Size consistency of a 2-RDM bound: one C–O π bond and one C–S σ bond of carbonyl sulfide with its C–S bond stretched to 2.05 Å, far from a copy

A. Carbonyl sulfide (COS, SMILES O=C=S), with its C–S bond stretched from 1.54 to 2.05 Å. Bond lengths in Å: O–C 1.15. We keep 4 electrons in 4 localized RHF/def2-SVP orbitals, and freeze the other 26. Filled in the mean field: 1 = σ(C–S), 2 = π(O–C). Empty: 3 = σ*(C–S), 4 = π*(O–C).

B is a copy of A, with orbitals 5, 6, 7 and 8.

H = Σ h_pq E_pq + ½ Σ (pq|rs)(E_pq E_rs − δ_qr E_ps), where E_pq = a_p†a_q + b_p†b_q, and a and b annihilate up and down electrons. Our bounds are for this finite model, defined by these rounded integrals, with h_pq = h_qp, (pq|rs) = (qp|rs) = (rs|pq) and all others zero. All energies are in millihartree.
h11 = −2031, h22 = −2005, h33 = −1101, h44 = −1646, h55 = −2031, h66 = −2005, h77 = −1101, h88 = −1646, h13 = −249, h24 = 53, h57 = −249, h68 = 53
(11|11) = 615, (11|22) = 344, (11|33) = 429, (11|44) = 475, (22|22) = 649, (22|33) = 233, (22|44) = 512, (33|33) = 470, (33|44) = 318, (44|44) = 548, (55|55) = 615, (55|66) = 344, (55|77) = 429, (55|88) = 475, (66|66) = 649, (66|77) = 233, (66|88) = 512, (77|77) = 470, (77|88) = 318, (88|88) = 548
(12|12) = 13, (13|13) = 95, (14|14) = 57, (23|23) = 3, (24|24) = 135, (34|34) = 17, (56|56) = 13, (57|57) = 95, (58|58) = 57, (67|67) = 3, (68|68) = 135, (78|78) = 17
(11|13) = 106, (11|24) = −96, (22|13) = 75, (22|24) = 113, (33|13) = −22, (33|24) = −55, (44|13) = 110, (44|24) = −24, (55|57) = 106, (55|68) = −96, (66|57) = 75, (66|68) = 113, (77|57) = −22, (77|68) = −55, (88|57) = 110, (88|68) = −24
(12|14) = −26, (12|23) = 6, (12|34) = −13, (13|24) = −30, (14|23) = −12, (14|34) = 29, (23|34) = −7, (56|58) = −26, (56|67) = 6, (56|78) = −13, (57|68) = −30, (58|67) = −12, (58|78) = 29, (67|78) = −7

A and B are so far apart that they don't interact, but we treat them as one system, so N = 8. Does the error of a lower bound add over the two, and how cheaply can we bound the energy E of the lowest singlet to within 0.3, using no density matrix that covers a whole molecule? The variational 2-RDM (two-electron reduced density matrix) lower bound, or bootstrap, is a semidefinite program. Its unknowns are the one- and two-body moments (expectation values), and it minimizes ⟨H⟩ under conditions that the true state meets. The moments that it finds, the minimizer, need not be those of any state. They can be taken real, and averaged over spin rotations, the changes of orbitals' signs that leave H unchanged and a common phase of A's orbitals. We start with the sum rules ⟨N⟩ = 8, ⟨E_pq N⟩ = 8⟨E_pq⟩ and ⟨S²⟩ = 0, and with ⟨O†O⟩ ≥ 0 for every O that removes two electrons (the P condition), adds two (Q) or moves one (G). At each step we try further conditions, going on to larger ones, up to a limit, if none gains much. We shortlist them by their results, and from that list keep the cheapest that meets the target, or else the cheapest that gains at least half as much as the best.

For orbital 1, say, α1 = a1†a1, β1 = b1†b1, α1′ = 1 − α1, n1 = E11, m1 = 2 − n1, S1 is its spin, and z1, s1 and d1 project on zero, single and double occupation. A configuration lists the number of electrons in each orbital. The upper bound comes from a trial state, here the lowest singlet eigenvector, at −10976.965. Its main configurations, with their weights rounded down, are 22002200 93.9%, 20022200 1.6%, 22002002 1.6%, 02202200 0.54%, 22000220 0.54%, 11112200 0.26%. Numbers are computed in floating point unless they are called proved. Proved bounds are rounded outwards. Unproved energies and gains can be off by 1 in their last digit, as we round them so that they add up. Working uses the printed numbers, an expectation value given without working uses the unrounded moments, and a 0 may be a small number rounded.

The best way to share the electrons is A with 4 electrons and spin 0, at −5488.4824, and B with 4 electrons and spin 0, at −5488.4824. On each alone, P, Q and G leave gaps of 1.647 and 1.647, which add up to 3.294. H has no terms that link A and B, so equally good minimizers can differ in the moments that do, and a difference or violation there may cost no energy.

Step 1. P, Q and G give −10981.460, which leaves a gap of 4.495. We show a few of the moments, rounded, in units of 10⁻⁴. We mostly pick ones that differ a lot from the trial state's, or that a test below depends on.
moment | meaning | trial state | minimizer
z1 | σ(C–S) of A empty | 79 | 100
m1m2 | holes in σ(C–S) of A times holes in π(O–C) of A | 38 | 153
m1n4 | holes in σ(C–S) of A times electrons in π*(O–C) of A | 117 | 239
m2n7 | holes in π(O–C) of A times electrons in σ*(C–S) of B | 6 | 368
n3m6 | electrons in σ*(C–S) of A times holes in π(O–C) of B | 6 | 368
S1·S3 | spin correlation of σ(C–S) of A and σ*(C–S) of A | −15 | −18
E31² | a pair from σ(C–S) of A to σ*(C–S) of A | −1524 | −1707
Against the trial state, the minimizer changes the terms of H that move no electrons by +5.25. Among the others, it saves most on moving a pair from σ(C–S) of A to σ*(C–S) of A (−1.74), then a pair from σ(C–S) of B to σ*(C–S) of B (−1.74), then two electrons from σ(C–S) of A and π(O–C) of A to σ*(C–S) of A and π*(O–C) of A (−1.20).
With K = n3 + n4 + n7 + n8 electrons excited, ⟨K(K − 1)⟩/⟨K⟩ would be 1 for double excitations alone. It is 1.04 in the trial state and 2.45 in the minimizer, whose excitations come in larger bunches.

From the trial state to the minimizer, A's mean number of electrons goes 4.0000 → 4.0000, its variance 0.0000 → 0.0018 and its squared spin 0.0000 → 0.0006. A's energy changes by −2.2475, and B's by −2.2475.

At each step we separately build a bound on each molecule's own energy, and may reserve a numbered test for one of them, even if other kinds of test promise more. To find the other numbered tests, we scan thousands of simple inequalities at the minimizer, and pick a few that it breaks, favouring short ones with a large estimated gain.

(1) The spin of σ(C–S) of A can't pair fully with π(O–C) of A and σ*(C–S) of A at once. They have spin j ≤ 1, and its product with a spin ½ is at least −(j + 1)/2. So S1·(S2 + S3) ≥ −s1.
⟨s1 + S1·S2 + S1·S3⟩ = 23 + (−14) + (−18) = −9, which is impossible. The trial state gives 3.6. Mixing in 9/12.6 ≈ 71% of the trial state would repair it, so alone it can close at most that much of the gap.

(2) An odd number of electrons in σ(C–S) of A, σ*(C–S) of A and π*(O–C) of A leaves a net spin. With Y = m1 − n3 − n4 + 1 and T = S1 + S3 + S4, Y + 2Tz is odd, so its square is at least 1, and averaging over rotations gives 3Y² + 4T² ≥ 3.
⟨Y²⟩ = ⟨1 + 3 m1 − n3 − n4 + 2 z1 + 2 d3 + 2 d4 − 2 m1n3 − 2 m1n4 + 2 n3n4⟩ = 10000 + 3(223) − 204 − 455 + 2(100) + 2(81) + 2(209) − 2(377) − 2(239) + 2(129) = 9816
⟨T²⟩ = ⟨¾ s1 + ¾ s3 + ¾ s4 + 2 S1·S3 + 2 S1·S4 + 2 S3·S4⟩ = ¾(23) + ¾(43) + ¾(36) + 2(−18) + 2(8) + 2(−15) = 26.5
⟨3Y² + 4T² − 3⟩ = 3(9816) + 4(26.5) − 30000 = −446, which is impossible. The trial state gives 0.

(3) Let F be the part of H on molecule A.
Diagonalizing it for each number of electrons and spin that can occur there, and rounding down to eighths, shows that F is at least: (0, 0) 0, (1, ½) −2093.5, (2, 0) −3725.125, (2, 1) −3743.75, (3, ½) −4823.875, (3, 3/2) −4569.625, (4, 0) −5488.5, (4, 1) −5169.875, (4, 2) −4792, (5, ½) −5374.25, (5, 3/2) −5059.25, (6, 0) −4872.25, (6, 1) −4923.625, (7, ½) −4007.625, (8, 0) −2680.
With X = n1 + n2 + n3 + n4 − 4 and T = S1 + S2 + S3 + S4, it follows that F ≥ L = −5488.5 − 295 X + 249 X² + 79 T². This is a subsystem constraint.
As plain numbers, the minimizer has ⟨F⟩ = −5490.73, ⟨X⟩ = 0, ⟨X²⟩ = 0.0018 and ⟨T²⟩ = 0.0006, so ⟨F − L⟩ = −5490.73 + 5488.5 + 295(0) − 249(0.0018) − 79(0.0006) ≈ −2.73, which is impossible. The trial state gives 0.02.

Erdahl's T1 condition is ⟨O†O + OO†⟩ ≥ 0 for any sum O of products of three annihilators. The three-body terms cancel. T2 is like T1, but for products of a creator followed by two annihilators. Braces limit O to some orbitals. Three sets in braces give the orbitals for each of O's three factors. Doublet or quartet limits O to that spin. We can ask that a few orbitals have a positive reduced density matrix, with only the electron numbers and spins that the other orbitals can complete. Its higher moments are new unknowns, shared with any other condition on those orbitals.
A condition's cost is its number of Lagrange multipliers: one for an equation or inequality, and r(r + 1)/2 for each spin block with r rows, which makes 6304 for P, Q and G. Its least eigenvalue is that of its matrix at the current minimizer, in the moments' units, with a row for each distinct product of operators. Its gain is the rise in the bound when we add it and solve again. A density matrix has a row for each allowed state. Higher moments are chosen to make the least eigenvalue as large as possible, even where kept conditions share them.
We usually include T1 or T2 on one whole molecule, drawn at random. To search for good orbitals for another condition, we estimate the gains of many choices, solve with up to three of the most promising, and list the best. Other candidates may just take the orbitals of a numbered test. In all we solve with 15 conditions, and list 11.
condition | cost | least eigenvalue | gain
(3) alone | 1 | – | 2.453
(1) alone | 1 | – | 0.081
(2) for every choice of orbitals | 56 | – | 0.891
density matrix of {1,3,4} | 105 | −1.9 | 1.353
(1) for every choice of orbitals | 168 | – | 0.168
quartet T1 on {1,2,3,4,5,7} | 210 | −18 | 0.630
T2 on {5,6,7}†{5,7}{6,7} | 276 | −40 | 1.089
quartet T2 on {5,6,7,8} | 300 | −40 | 2.165
density matrices of {1,2,3}, {5,6,7}, {5,6,8} and {6,7,8} | 420 | −3.9 | 3.074
T1 on {3,5,6,7,8} | 875 | −76 | 2.291
T2 on {5,6,7,8} | 2380 | −59 | 2.369
We keep (3) alone, and the gap falls to 2.042.

Step 2.
moment | meaning | trial state | minimizer
z5 | σ(C–S) of B empty | 79 | 95
m1n8 | holes in σ(C–S) of A times electrons in π*(O–C) of B | 9 | 265
n3n8 | electrons in σ*(C–S) of A times electrons in π*(O–C) of B | 7 | 275
E31² | a pair from σ(C–S) of A to σ*(C–S) of A | −1524 | −1895
E75E86 | electrons from σ(C–S) of B to σ*(C–S) of B and from π(O–C) of B to π*(O–C) of B | 751 | 1024
⟨K(K − 1)⟩/⟨K⟩ is 2.43, against 1.04 in the trial state.

A's mean number of electrons goes 4.0000 → 4.0000, its variance 0.0000 → 0.0005 and its squared spin 0.0000 → 0.0002. A's energy changes by +0.134, and B's by −2.176.

(4) W = 3 S5·S7 + 2 S5·S6 vanishes unless σ(C–S) of B has an unpaired electron. If only orbital 7 has one too, W ≥ −9/4, and if only 6 has, W ≥ −3/2. If both have, W is 5/4 in the quartet and −5/4 ± ½√7 in the doublets. So, rounding down, W ≥ −(21/8) s5.
⟨(21/8) s5 + 3 S5·S7 + 2 S5·S6⟩ = (21/8)(26) + 3(−19) + 2(−15) = −18.75, which is impossible. The trial state gives 14.8. So alone it can close at most 18.75/33.55 ≈ 56% of the gap.

(5) This tests the amplitude for moving an electron from σ(C–S) of B to σ*(C–S) of B with the T2 operators u = b5†a5a7, v = b8†a5a8 and w = b8†a7a8, writing (u,v) for ⟨u†v + vu†⟩.
(u,u) = ⟨α5β5′α7 + α5′β5α7′⟩ = ⟨½ m5 − z5 + ⅔ S5·S7⟩ = ½(216) − 95 + ⅔(−19) ≈ 0.3
(v,v) = ⟨α5α8β8′ + α5′α8′β8⟩ = ⟨½ n8 − d8 + ⅔ S5·S8⟩ = ½(454) − 207 + ⅔(10) ≈ 26.7
(w,w) = ⟨α7α8β8′ + α7′α8′β8⟩ = ⟨½ n8 − d8 + ⅔ S7·S8⟩ = ½(454) − 207 + ⅔(−16) ≈ 9.3
(u,v) = ⟨−a7†b8†b5a8⟩ = ⟨−⅙ E75n8 − ⅓ E85E78⟩ = −⅙(−85) − ⅓(2) = 13.5
(u,w) = ⟨a5†b8†b5a8⟩ = ⟨−⅔ S5·S8⟩ = −⅔(10) ≈ −6.7
(v,w) = ⟨a7†a5α8 − a7†a5β8⟩ = ⟨−⅙ E75n8 − ⅓ E85E78⟩ = −⅙(−85) − ⅓(2) = 13.5
For O = 2u − v + w, (O,O) = 4(0.3) + 26.7 + 9.3 − 4(13.5) + 4(−6.7) − 2(13.5) ≈ −71, which is impossible. The trial state gives 10.7.

(6) Let F be the part of H on molecule B.
Diagonalizing it for each number of electrons and spin that can occur there shows that F is at least: (0, 0) 0, (1, ½) −2093.5, (2, 0) −3725.125, (2, 1) −3743.75, (3, ½) −4823.875, (3, 3/2) −4569.625, (4, 0) −5488.5, (4, 1) −5169.875, (4, 2) −4792, (5, ½) −5374.25, (5, 3/2) −5059.25, (6, 0) −4872.25, (6, 1) −4923.625, (7, ½) −4007.625, (8, 0) −2680.
With X = n5 + n6 + n7 + n8 − 4 and T = S5 + S6 + S7 + S8, it follows that F ≥ L = −5488.5 − 295 X + 249 X² + 79 T².
As plain numbers, the minimizer has ⟨F⟩ = −5490.66, ⟨X⟩ = 0, ⟨X²⟩ = 0.0005 and ⟨T²⟩ = 0.0002, so ⟨F − L⟩ = −5490.66 + 5488.5 + 295(0) − 249(0.0005) − 79(0.0002) ≈ −2.3, which is impossible. The trial state gives 0.02.

We solve with 16 conditions, and list 12.
condition | cost | least eigenvalue | gain
(4) alone | 1 | – | 0.069
(5) alone | 1 | – | 0.299
(6) alone | 1 | – | 2.007
density matrix of {5,6,7} | 105 | −3.0 | 1.022
T2 on {5,8}†{5,7}{7,8} | 126 | −12 | 0.326
T1 on {5,6}{5,6,8}{6,7,8} | 146 | −24 | 1.949
quartet T1 on {1,2,5,6,7,8} | 210 | −11 | 0.360
T1 on {5,6,7,8} | 220 | −30 | 1.981
quartet T2 on {5,6,7,8} | 300 | −33 | 1.946
density matrices of {1,2,3}, {5,6,7}, {5,6,8} and {6,7,8} | 420 | −3.2 | 1.732
T2 on {5,6,7,8}†{6,7}{5,6,8} | 1200 | −36 | 1.938
T2 on {5,6,7,8} | 2380 | −52 | 2.004
We keep (6) alone, and the gap falls to 0.035.

In place of our additions, the density matrices of {1,2,3,4} and {5,6,7,8} would treat each molecule exactly, cost 1890 and leave 0.000. Since H conserves A's number of electrons, we could also fix it with further sum rules, and take the least of the bounds for all possible numbers. For those nearest the trial state's, P, Q and G alone then give −10205.582 for 3, −10980.334 for 4 and −10205.582 for 5.

T2′ extends T2 by letting each of its two squares add its own single annihilators, on any of the same orbitals, to O.
Our two additions cost 2, and meet the target. Leaving out each addition in turn would lose 2.007 and 2.007. For comparison, P, Q and G would leave 0.079 with all of T1 at a cost of 15792, or 0.000 with all of T2′ at a cost of 164856.

For the conditions that we kept, the Lagrange multipliers write H as a constant plus terms with nonnegative expectation values (a sum-of-squares certificate, too long to print). Rounding them and the trial state, checking in exact arithmetic and rounding the result outwards proves −10977.001 ≤ E ≤ −10976.964.
Evaluating the certificate in the trial state shows where the remaining gap is, rounded so as to add up: 0.018 in (3) and 0.017 in (6). The other conditions have under 0.001 each.